Weighted Anderson clusters for the spin-3/2 Heisenberg J₁–J₄ chain

Each site n ∈ ℤ has a spin Sₙ of length 3/2 (ħ = 1), and

H = Σₙ [Sₙ·Sₙ₊₁ + 0.75 Sₙ·Sₙ₊₄].

Bound the ground-state energy per site, e, by sharing each coupling among its copies in a finite cluster, equally and then optimally.

Gaps come from the printed, rounded bounds.

If the translates of K add up to H, then e is at least K's lowest level. All bounds are verified and rounded outwards. On S₁…S₅, equal shares give

K = (1/4) (S₁·S₂ + S₂·S₃ + S₃·S₄ + S₄·S₅) + (3/4) S₁·S₅.

The lowest sectors of K begin at −4.6752 for total spin ½ (20 multiplets), −4.471 for 3/2 (34), −3.876 for 5/2 (36) and −3.054 for 7/2 (30). So e ≥ −4.676.

The lowest multiplet has ⟨S₁·S₂⟩ = −1.97, ⟨S₂·S₃⟩ = −2.53, ⟨S₃·S₄⟩ = −2.53 and ⟨S₄·S₅⟩ = −1.97. To first order, moving part of a positive coupling to a copy with a higher mean raises the level. Optimizing and rounding gives

K = 0.33 S₁·S₂ + 0.17 S₂·S₃ + 0.17 S₃·S₄ + 0.33 S₄·S₅ + 0.75 S₁·S₅.

The lowest sectors of K begin at −4.5982 for total spin ½, −4.339 for 3/2, −3.909 for 5/2 and −3.324 for 7/2. So e ≥ −4.599. This cluster's −4.596 in the table below uses the shares before rounding.

Matrix-product states of bond dimension χ give e ≤ −3.278 (χ = 2), −3.490 (χ = 4), −3.600 (χ = 8), −3.697 (χ = 16), −3.731 (χ = 32) and −3.770 (χ = 48). The table has each cluster's lower bound with equal shares, that level's total spin, and the bound with optimized shares. A gap is the distance to −3.770 as a fraction of |e| ≈ 3.770.

cluster | states | equal shares | total spin | gap | optimized | gap | time
S₁…S₅ | 1024 | −4.676 | ½ | 24% | −4.596 | 22% | 0.03 s
S₁…S₆ | 4096 | −4.415 | 1 | 17% | −4.325 | 15% | 0.09 s
S₁…S₇ | 16384 | −4.321 | ½ | 15% | −4.246 | 13% | 0.8 s

So −4.246 ≤ e ≤ −3.770. The lower bound comes from the row S₁…S₇, by a separate certificate that is not printed. On S₁…S₆ optimizing gains 0.090. With the rest kept equal, reweighting Sₙ·Sₙ₊₁ alone recovers over 99.9% of the unrounded gain; Sₙ·Sₙ₊₄ alone, under 0.1%.

On S₁…S₇, the rounded shares below, listed from left to right, prove e ≥ −4.247. This cluster's −4.246 in the table above uses the shares before rounding. At the optimum, some state of the lowest level gives all copies of a term one mean. The means are uncertified.

term | copies' means at equal shares | new shares | common mean at the optimum | trial state
Sₙ·Sₙ₊₁ | −2.66, −1.93, −1.89, −1.89, −1.93, −2.66 | 0.11, 0.18, 0.21, 0.21, 0.18, 0.11 | −1.967 | −2.021
Sₙ·Sₙ₊₄ | −2.87, −2.91, −2.87 | 0.26, 0.23, 0.26 | −3.038 | −2.332

With coupling J on Sₙ·Sₙ₊₄, the cluster S₁…S₅ has these rounded best shares. The upper bounds use χ ≤ 16.

J | equal-share bound | shares of Sₙ·Sₙ₊₁ | e ≥ | e ≤
0.375 | −3.491 | 0.29, 0.21, 0.21, 0.29 | −3.451 | −2.928
1.125 | −5.917 | 0.35, 0.15, 0.15, 0.35 | −5.810 | −4.607
1.5 | −7.230 | 0.35, 0.15, 0.15, 0.35 | −7.074 | −5.553
2.25 | −10.016 | 0.4, 0.1, 0.1, 0.4 | −9.677 | −7.463